Onsager's bound for 24 ions in a quartic trap

24 classical point ions move in three dimensions, each of charge q = 1. A pair at distance r has the energy qq′/r, and the trap gives each particle ρ⁴/4 + ρ²/2, where ρ is its distance from the centre. Enclose the lowest energy E₀.

Bounds are rounded outwards (lower ones down, upper ones up). Gaps come from the printed bounds.

Onsager's idea is to smear each charge over a ball of radius a. By Newton's theorem that can only lower the repulsions, and it adds the self-energy 3q²/(5a). The result is a charged fluid, whose energy is convex in its density, so it can't lie below the fluid's equilibrium.

Averaging over the ball takes ρ² to ρ² + (3/5)a² and ρ⁴ to ρ⁴ + 2a²ρ² + (3/7)a⁴. With a = 0.61 (the best in a scan by steps of 0.01), a ball in the well W = ρ⁴/4 + 0.6279ρ²/2 thus has the true trap energy plus 0.084927. In equilibrium Gauss's law puts the charge y = ρ²W′ = ρ⁵ + 0.6279ρ³ within ρ, so the fluid runs from ρ = 0 to R = 1.824, where y = 24. Its energy ∫ (y/ρ + W) dy is the rise of 0.694444ρ⁹ + 1.00913ρ⁷ + 0.354833ρ⁵ between them, which is 230.14 with the unrounded edges and coefficients. Correcting 24 trap energies, and removing 24 self-energies of 0.98361, gives E₀ ≥ 204.49. These other radii do worse:
a | coefficient of ρ²/2 | inner edge | outer edge | self-energy | lower bound
0.31 | 0.9039 | 0 | 1.797 | 1.9355 | 190.5
0.41 | 0.8319 | 0 | 1.804 | 1.4634 | 199.5
0.51 | 0.7399 | 0 | 1.813 | 1.1765 | 203.4
0.71 | 0.4959 | 0 | 1.837 | 0.8451 | 203.6
0.81 | 0.3439 | 0 | 1.852 | 0.7407 | 201.5
1.01 | −0.0201 | 0.142 | 1.89 | 0.5941 | 194.4

The best of 300 numerical descents gives 204.49 ≤ E₀ ≤ 205.79. Its particles lie at these ρ:
fluid | crystal | 2a | median distance to the nearest particle
0.00–1.82 | 24 at 1.44 | 1.22 | 1.04

Overlapping balls account for 2.9% of the gap (uncertified, from unrounded values): 60 pairs within 1.22, the closest at 1.04. The rest is the smeared crystal's energy above the fluid's. Relative to the correlation energy, 34.42, by which the crystal undercuts the 240.21 of a fluid in the true trap, the gap is 3.8%.